Ising model on the centred rectangular lattice, with J₁, J₃, W and h

The infinite centred rectangular lattice consists of the integer points (x, y) with x + y even, with metric R² = x² + 2y². Each site has a spin σ = ±1, and H = Σ J σᵢσⱼ + Σ W σᵢσⱼσₖ − Σ h σᵢ, counting each pair once, with couplings labelled by symmetry class. W acts on every image of the triangle (0,0), (2,0), (1,1) (2 per site).

class | R² | example | pairs per site
1 | 3 | (0,0) to (1,1) | 2
3 | 8 | (0,0) to (0,2) | 1

Bound the ground-state energy per site, E₀, for (J₁, J₃, W, h) = (3, 1, −1, 10), (4, 1, 1, 12), (3, 3, 2, 12), (10, 9, 3, 1) and (3, 1, 1, 1).

With spatial averages M = ⟨σ⟩, C = ⟨σᵢσⱼ⟩ and T = ⟨σᵢσⱼσₖ⟩, the energy per site is E = 2J₁C₁ + J₃C₃ + 2WT − hM. An inequality that holds in every state of a small cluster can be averaged over all the cluster's symmetry images. That makes it a linear constraint on these moments in any configuration, periodic or not. Below, a, b, c, … are the values on a cluster's sites, in order, and brackets give the classes of their pairs. Each step adds a constraint that the last optimum violates, and minimizes E again. The steps were picked from a wider search, with the final certificate known.

For (3, 1, −1, 10), E = −10M + 6C₁ + C₃ − 2T. Term by term, E ≥ −19 at the moments (M, C₁, C₃, T) = (1, −1, −1, 1).
On the pair a (0,0), b (1,1) [in class 1], L₁ = ⟨(1−a)(1−b)⟩ = 1 − 2M + C₁ ≥ 0. It was −2 at the last optimum; now linear programming gives E ≥ −9 at (0, −1, −1, 1).
On the triangle a (0,0), b (1,1), c (0,2) [ab, bc in class 1; ac in 3], ⟨(a+b+c)²⟩ = 3 + 4C₁ + 2C₃ ≥ 1, as the sum is odd, so L₂ = 1 + 2C₁ + C₃ ≥ 0. It was −2; now E ≥ −8 at (1/2, 0, −1, 1).
On (0,0), (0,2) [in class 3], L₃ = ⟨(1−a)(1−b)⟩ = 1 − 2M + C₃ ≥ 0. It was −1; now E ≥ −23/3 at (1/3, −1/3, −1/3, 1).
On (0,0), (2,0), (1,1), add these lines, whose means follow the arrows:
  −(a + b) → −2M
  ac + bc → 2C₁
  −2abc → −2T
Over 2³ states the least sum is −2, so L₄ = 1 − M + C₁ − T ≥ 0. It was −2/3; now E ≥ −19/3 at (1/3, −1/3, −1/3, 1/3).
The certificate is E + 19/3 = (10/3)L₁ + (1/3)L₂ + (2/3)L₃ + 2L₄, in which no term is negative. From above, a search of periodic cells suggests σ = −1 only where y ≡ 0 mod 3 (3-site cell). Per cell 4 of 6 and 2 of 3 pairs are antiparallel, which matches the optimum, so E₀ = −19/3.
Relative to the ordering energy (a uniformly random configuration’s energy minus this one’s), 19/3, the gap went 200%, 42%, 26%, 21%, 0, and dropping one constraint reopens it to 105% (L₁), 11% (L₂), 11% (L₃) or 21% (L₄). For general couplings the multipliers are (2J₁ − 2J₃ + 4W + h)/3 on L₁, (4J₁ + 2J₃ + 2W − h)/6 on L₂, (4J₃ + h − 4J₁ − 2W)/6 on L₃ and −2W on L₄. Varying h alone, the proof holds for 6 ≤ h ≤ 12. Below 6 the structure is beaten by σ = −1 only where x ≡ 0 mod 2 (2-site cell), with moments (0, −1, 1, 0). Above 12 it is beaten by σ = +1 everywhere, with moments (1, 1, 1, 1).

For (4, 1, 1, 12), E = −12M + 8C₁ + C₃ + 2T. With L₁ to L₄, E ≥ −9 at (1/3, −1/3, −1/3, −1).
On the rhombus a (1,−1), b (0,0), c (2,0), d (1,1), add:
  −(a + d) → −2M
  ab + ac + bd + cd → 4C₁
  2ad → 2C₃
  abc + bcd → 2T
Over 2⁴ states the least sum is −2, so L₅ = 1 − M + 2C₁ + C₃ + T ≥ 0. It was −4/3; now E ≥ −23/3 at (1/3, −1/3, 1, −1).
The certificate is E + 23/3 = (16/3)L₁ + (4/3)L₅ + (1/3)(1 − C₃) + (2/3)(1 + T). Take σ = −1 only where x ≡ 0 mod 3 (3-site cell). Per cell 4 of 6 and 0 of 3 pairs are antiparallel, which matches the optimum, so E₀ = −23/3.
Relative to the ordering energy, 23/3, the gap went 17%, 0, and dropping one constraint reopens it to 87% (L₁) or 17% (L₅). As C₁ = −1/3 − (1/3)L₁ + (2/3)L₅ + (2/3)(1 − C₃) − (2/3)(1 + T), any configuration within ε of E₀ has −1/3 − ε ≤ C₁ ≤ −1/3 + 2ε.

For (3, 3, 2, 12), E = −12M + 6C₁ + 3C₃ + 4T. With L₁ to L₅, E ≥ −47/5 at (3/5, 1/5, 1/5, −1).
On the sites of L₄, add:
  −(a + b) → −2M
  −(ac + bc) → −2C₁
  2abc → 2T
Over 2³ states the least sum is −2, so L₆ = 1 − M − C₁ + T ≥ 0. It was −4/5; now E ≥ −8 at (1/2, 0, 0, −1/2).
The certificate is E + 8 = (13/4)L₁ + (3/4)L₃ + (9/4)L₅ + (7/4)L₆. Take σ = −1 only at (0,0), with periods (2,2), (2,−2) (4-site cell). Per cell 4 of 8 and 2 of 4 pairs are antiparallel, which matches the optimum, so E₀ = −8.
Relative to the ordering energy, 8, the gap went 18%, 0, and dropping one constraint reopens it to 54% (L₁), 13% (L₃), 38% (L₅) or 18% (L₆). The simpler choice of σ = −1 only where x ≡ 0 mod 3 (3-site cell) has moments (1/3, −1/3, 1, −1), so the certificate's nonzero term is L₃ = 4/3, and it lies (3/4)·(4/3) = 1 above the lower bound.

For (10, 9, 3, 1), E = −M + 20C₁ + 9C₃ + 6T. With L₁ to L₆, E ≥ −16 at (−1, −1, 1, −1).
On the sites of L₄, add:
  a + b → 2M
  ac + bc → 2C₁
  2abc → 2T
Over 2³ states the least sum is −2, so L₇ = 1 + M + C₁ + T ≥ 0. It was −2; now E ≥ −23/2 at (−1/2, 0, −1, −1/2).
On the sites of L₅, add:
  ad → C₃
  abc + bcd → 2T
Over 2⁴ states the least sum is −1, so L₈ = 1 + C₃ + 2T ≥ 0. It was −1; now E ≥ −34/3 at (−1/3, −1/3, −1/3, −1/3).
The certificate is E + 34/3 = (11/2)L₂ + (10/3)L₅ + (7/3)L₇ + (1/6)L₈. Take σ = +1 only where y ≡ 0 mod 3 (3-site cell). Per cell 4 of 6 and 2 of 3 pairs are antiparallel, which matches the optimum, so E₀ = −34/3.
Relative to the ordering energy, 34/3, the gap went 41%, 1.5%, 0, and dropping one constraint reopens it to 94% (L₂), 24% (L₅), 41% (L₇) or 1.5% (L₈). For general couplings the multipliers are (2J₃ − 2W − h)/2 on L₂, (2J₁ − 2J₃ + 2W + 2h)/3 on L₅, (2J₁ − 2J₃ + 2W − h)/3 on L₇ and (4J₃ + 2W − 4J₁ − h)/6 on L₈. Varying h alone, the proof holds for −4 ≤ h ≤ 2. Above 2 the structure is beaten by σ = −1 only where x ≡ 0 mod 2 (2-site cell), with moments (0, −1, 1, 0).

For (3, 1, 1, 1), E = −M + 6C₁ + C₃ + 2T. With L₁ to L₈, E ≥ −5 at (0, −1, 1, 0).
The certificate is E + 5 = (3/2)L₅ + (1/2)L₇ + (5/2)(1 + C₁) + (1/2)(1 − C₃). Take σ = −1 only where x ≡ 0 mod 2 (2-site cell). Per cell 4 of 4 and 0 of 2 pairs are antiparallel, which matches the optimum, so E₀ = −5.
Relative to the ordering energy, 5, dropping one constraint reopens the gap to 20% (L₇). Dropping just L₅ costs nothing. The simpler choice of σ = −1 everywhere has moments (−1, 1, 1, −1), so the certificate's nonzero terms are L₅ = 4 and 1 + C₁ = 2, and it lies (3/2)·4 + (5/2)·2 = 11 above the lower bound.

The searches whose results were kept took 0.5 s.